A one-dimensional cluster A₂B with contact forces

The real line holds two bosons A of mass 3 and one particle B of mass 1. H = Σpᵢ²/2mᵢ + Σgᵢⱼδ(xᵢ − xⱼ) over three pairs (ħ = 1), where g(AA) = −1 and g(AB) = −3. Is A₂B stable, and where is the bottom E of its spectrum?

Decimal bounds, including those on the margin of stability, are rounded outwards (lower ones down, upper ones up). Percentages come from the printed bounds.

A pair of reduced mass μ has the cusp exp(−κ|x|), with κ = −μg: κ(AA) = 1 × 3/2 = 3/2 and κ(AB) = 3 × 3/4 = 9/4. So A₂ is bound at −½ × 3/2 × 1 = −3/4 and AB is bound at −½ × 9/4 × 3 = −27/8.

Hall–Post: the internal kinetic energy is the sum of the pairs' relative ones with weights (mᵢ + mⱼ)/7, and each weight divides that pair's energy. That gives E ≥ −(3/4)/(6/7) − 2 × (27/8)/(4/7) = −203/16 = −12.6875.

Barta: E is at least the least Hψ/ψ of any positive ψ. The product ψ of the three cusps cancels every δ, and decays in each gap at the rate a = Σκ of the pairs spanning it. With vᵢ = −∂ᵢ ln ψ/mᵢ, the two orderings up to reflection have
ordering | a | v | Hψ/ψ = −Σ½mv² | probability
AAB | 15/4, 9/2 | −5/4, −1/4, 9/2 | −75/32 − 3/32 − 81/8 = −201/16 | 5/8
ABA | 15/4, 15/4 | −5/4, 0, 5/4 | −75/32 − 75/32 = −75/16 | 3/8
The least value, in AAB, proves E ≥ −201/16 = −12.5625. The probabilities go as 1/Πa, halved for ABA with no separate mirror image, and averaging gives E ≤ −615/64 ≤ −9.6093.

The v need not be a gradient. Squaring ∂ᵢ + mᵢvᵢ proves E ≥ −max Σ½mv² whenever the separation speeds of two neighbours, before and after their exchange, add up to at least −2g: 2 for AA and 6 for AB. The optimum rounds to this, with v reversed and negated in mirror images.
ordering | v | Σ½mv²
AAB | −1.17, −0.17, 4 | 10.0967
ABA | −1.83, 0, 1.83 | 10.0467
In AAB, for instance, AA has 2 × 1 = 2 and AB has 4.17 + 1.83 = 6 with ABA. Hence E ≥ −10.0967.

For an upper bound, let the rate in a gap depend freely on the two groups that it separates: a = 4.2 for A–AB and 4.2 for B–A₂.
ordering | probability | v | Σ½mv² | contacts Σga
AAB | 0.6667 | −1.4, 0, 4.2 | 11.76 | −4.2 − 12.6 = −16.8
ABA | 0.3333 | −1.4, 0, 1.4 | 5.880 | −12.6 − 12.6 = −25.2
The unrounded entries give E ≤ −9.8000, and sums of 3, 8 and 24 such functions, with identical particles told apart and then symmetrized, give −9.8575, −9.8807 and −9.8838 (0.63 s).

Against E ≤ −9.8838, relative gaps are 28% for Hall–Post, 27% for Barta and 2.0% for the unrounded v, whose bound is −10.0834 (5 ms). Uncertified, the optimum's multipliers (and the trial state) give probability 0.733 (0.690) to AAB and 0.267 (0.310) to ABA, while ⟨δ⟩ is 2.57 (2.77) for AA and 2.93 (2.83) for AB.

Thresholds are −27/8 for A + AB and −3/4 for B + A₂. So A₂B is stable, by at least 6.5088 and at most 6.7084, against A + AB.